Two electrons in an elliptic quantum dot in a magnetic field

Two electrons in a trap with frequencies 1 and 2, and a magnetic field of cyclotron frequency 1, have the relative Hamiltonian H = p² + ¼[1.25x² + 4.25y²] − 0.5L + λ/r on ℝ², in oscillator units, with λ = 6 and L the angular momentum. E₁ ≤ E₂ ≤ … are its triplet levels that are odd under inversion.

Bounds, including ρ, are rounded outwards (lower ones down, upper ones up), and the starting bound on E₉ is lowered by a further 0.001. Gaps come from the printed numbers.

At λ = 0 the modes have frequencies ½[√(3² + 1²) ∓ √(1² + 1²)], so the levels 0.874032(i + ½) + 2.288246(j + ½), with i + j odd, begin with 2.4552 at (1, 0), 3.8694 at (0, 1), 4.2032 at (3, 0), 5.6174 at (2, 1), 5.9513 at (5, 0), 7.0317 at (1, 2), 7.3655 at (4, 1), 7.6994 at (7, 0) and 8.4459 at (0, 3). The tangent 6/r ≥ 9/2.49 − 3r²/2.49³ takes 0.7773 off each squared trap frequency, leaving modes 0.4096 and 2.0682. So E₁ ≥ 5.263 from 3.6145 + 1.5 × 0.4096 + 0.5 × 2.0682 and E₂ ≥ 6.082 from 3.6145 + 3.5 × 0.4096 + 0.5 × 2.0682.

Trial functions are rᵏ exp(ilθ) exp(−0.375r²), with θ the angle from the x axis and |l| ≤ k ≤ D. H sends rᵏ to (l² − k²)rᵏ⁻² + λrᵏ⁻¹ + (1.5k + 1.5 − 0.5l)rᵏ + (0.5 − 0.75 cos²θ)rᵏ⁺², and between l = −1, 1 and 3, cos²θ has diagonal 1/2, 1/2, 1/2 and couplings 1/4 and 1/4.

Levels rise with λ, and if Eₙ₊₁ ≥ ρ, a state with mean η < ρ and variance σ² proves Eₙ ≥ η − σ²/(ρ − η). So start from E₉ ≥ 8.444, and raise λ while the Ritz value of E₈ (D = 28) stays under that.
λ | Ritz values just below η | η − σ²/(ρ − η) | from here on
1.8 | 6.57, 6.72, 8.06, 8.18 | 8.3707 − (4.2×10⁻⁷)/(8.444 − 8.3707) | E₈ ≥ 8.37
2.1 | 5.45, 6.71, 6.84, 8.21 | 8.3142 − (5.4×10⁻⁸)/(8.37 − 8.3142) | E₇ ≥ 8.314
2.2 | 5.30, 5.51, 6.76, 6.89 | 8.2606 − (8.9×10⁻¹⁰)/(8.314 − 8.2606) | E₆ ≥ 8.26
5.1 | 5.33, 6.63, 7.27, 8.04 | 8.1869 − (4.8×10⁻⁹)/(8.26 − 8.1869) | E₅ ≥ 8.186
5.3 | 5.42, 6.72, 7.38 | 8.1240 − (2.9×10⁻⁸)/(8.186 − 8.1240) | E₄ ≥ 8.123

At λ = 6, take ρ = 8.123. On the lowest three Ritz vectors, each negative eigenvalue μ of H − ρ against (H − ρ)² gives one of Lehmann's lower bounds ρ + 1/μ, from E₃ down. E₁'s gap is relative to its Coulomb shift 3.28.
D | functions | E₃ | E₂ | E₁ | σ² for E₁ | gap | time
4 | 12 | [6.66, 8.03] | [5.86, 7.72] | [−6.78, 5.89] | 0.43 | 386% | 10 ms
6 | 24 | [7.43, 7.79] | [6.36, 7.28] | [5.62, 5.77] | 0.13 | 4.6% | 20 ms
8 | 40 | [7.63, 7.76] | [6.78, 7.10] | [5.721, 5.739] | 0.031 | 0.55% | 20 ms
12 | 84 | [7.716, 7.737] | [7.006, 7.025] | [5.73316, 5.73351] | 0.00079 | 0.011% | 60 ms
16 | 144 | [7.73440, 7.73528] | [7.02139, 7.02184] | [5.7334213, 5.7334258] | 1.1×10⁻⁵ | 0.00014% | 80 ms
24 | 312 | [7.73524063, 7.73524086] | [7.021794119, 7.021794184] | [5.733424986, 5.733424988] | 7.2×10⁻¹⁰ | 6.1×10⁻⁸% | 0.23 s
For E₁ alone, ρ = 6.082 would have served too. E₁'s trial state has weights 0.0003, 0.0086, 0.1377, 0.5386, 0.2533, 0.0529, 0.0076, 0.0009 in l = −5, −3, −1, 1, 3, 5, 7, 9, and under 0.0001 in each other l.